Freezing one spin at a time: a lower bound for a seven-site cluster with 12 bonds in the Hubbard model

The seven sites have one orbital each, and the 12 bonds are 1–2–3–4–5–6, 1–4, 1–5, 1–6, 2–4, 2–5, 3–5 and 3–7. The Hamiltonian is H = −t Σ hᵢⱼ + U Σ nᵢ↑nᵢ↓, where hᵢⱼ = Σσ (c†ᵢσ cⱼσ + h.c.) hops along a bond. Here t = 1 and U = 3, so energies are in units of t.

We bound E₀, the lowest energy of this finite lattice model with eight electrons, from below using only 7×7 matrices.

Bounds are rounded outwards (lower ones down, upper ones up), unless marked “about”. Gaps and percentages come from the printed numbers.

The one-electron levels are −3.894, −1.070, −0.227, 0.698, 1, 1.586 and 1.908, so eight free electrons close a shell below a gap of 0.302. Minimizing the one-body part and the interaction separately gives about −5.99. From above, the best determinant found, with Sᶻ = 1, gives −2.675 and a Lanczos vector of spin 1 over 1225 determinants gives E₀ ≤ −3.180, a correlation energy of 0.505.

Every multiplet has a state with four electrons of each spin. Write H = H↑ + H↓, where H↑ has the up spins' one-body terms and half of the interaction. The down electrons don't move in H↑ (a Falicov–Kimball model), so its minimum is found by freezing them on four sites, raising those by 1.5, and filling the lowest four levels. H↓ has the same minimum. There are 35 patterns, in 25 symmetry classes, and all were bounded in interval arithmetic in <0.01 s. These are the lowest eight and the highest two. A bond is cut if just one of its ends holds a frozen electron.

frozen on | equivalent patterns | bonds cut | moving electrons there | energy ≥
{2, 3, 4, 5} | 1 | 5 | 1.26 | −2.2949
{1, 2, 4, 5} | 1 | 5 | 1.27 | −2.2005
{2, 3, 4, 6} | 1 | 8 | 1.46 | −1.9819
{1, 3, 5, 6} | 1 | 7 | 1.36 | −1.9302
{1, 2, 3, 5} | 2 | 7 | 1.34 | −1.9122
{1, 2, 3, 4} | 1 | 6 | 1.45 | −1.9059
{2, 4, 5, 6} | 1 | 7 | 1.63 | −1.8934
{1, 2, 5, 6} | 2 | 5 | 1.36 | −1.8907
{2, 5, 6, 7} | 2 | 8 | 1.71 | −1.3814
{1, 2, 6, 7} | 2 | 7 | 1.73 | −1.3107

With {2, 3, 4, 5} frozen, the filled levels are −2.871, −0.646, 0.100 and 1.122, and the next is 2.500. No pattern cuts fewer than its five bonds. Before rounding, the filled levels add up to the table's first energy, so E₀ ≥ 2×(−2.2949) = −4.5898. That closes 50% of the distance from −5.99 to the upper bound and leaves 279% of the correlation energy.

Nothing yet makes the frozen and the moving electrons share one density, as the two spins do at Sᶻ = 0 in any multiplet. Adding Σ wᵢ(nᵢ↑ − nᵢ↓) to H↑ and subtracting it from H↓ leaves H unchanged, and keeps the halves mirror images. A moving electron now pays wᵢ and a frozen one −wᵢ. The table gives mean densities per spin and site for the pattern above, each rounded on its own, and tuned values of w, with w₁ = 0.

equivalent sites | frozen | moving | trial state | w
1 | 0 | 0.90 | 0.56 | 0
2, 4 | 1 | 0.27 | 0.60 | −0.05
3 | 1 | 0.42 | 0.54 | −0.04
5 | 1 | 0.31 | 0.53 | −0.19
6 | 0 | 0.90 | 0.59 | 0.02
7 | 0 | 0.94 | 0.59 | 0.21

lowest patterns now | bonds cut | filled levels' sum ≥ | Σw over the pattern | energy ≥
{2, 3, 4, 6} | 8 | −1.9775 | −0.12 | −1.8575
{2, 3, 4, 5} | 5 | −2.1858 | −0.33 | −1.8558
{1, 3, 5, 7} | 8 | −1.8753 | −0.02 | −1.8553
{1, 5, 6, 7} | 6 | −1.8137 | 0.04 | −1.8537
{1, 2, 4, 7} | 7 | −1.7398 | 0.11 | −1.8498
{2, 3, 4, 7} | 5 | −1.7778 | 0.07 | −1.8478

So E₀ ≥ 2×(−1.8575) = −3.7150, and the gap shrinks by 62%, to 106% of the correlation energy. For other U and electron numbers N the same steps give:

U | N | a lowest pattern at w = 0 | bonds cut | E₀ ≥ | with tuned w | E₀ ≤ (determinant)
−4 | 8 | {1, 3, 6, 7} | 7 | −21.575 | −21.092 | −20.225
0.5 | 8 | {2, 3, 4, 5} | 5 | −8.140 | −7.791 | −7.741
2 | 8 | {2, 3, 4, 5} | 5 | −5.904 | −5.197 | −4.509
4 | 8 | {2, 3, 4, 5} | 5 | −3.362 | −2.368 | −1.111
8 | 8 | {2, 3, 4, 5} | 5 | 1.141 | 2.380 | 3.672
16 | 8 | {2, 3, 4, 5} | 5 | 9.510 | 10.854 | 12.008
3 | 2 | {7} | 1 | −7.768 | −7.366 | −7.244
3 | 4 | {2, 7} | 5 | −9.012 | −8.754 | −8.269
3 | 6 | {1, 2, 5} | 7 | −8.152 | −7.470 | −6.419
3 | 10 | {1, 2, 3, 5, 6} | 5 | 2.449 | 2.998 | 3.618
3 | 12 | {1, 2, 3, 4, 6, 7} | 5 | 11.190 | 11.432 | 11.507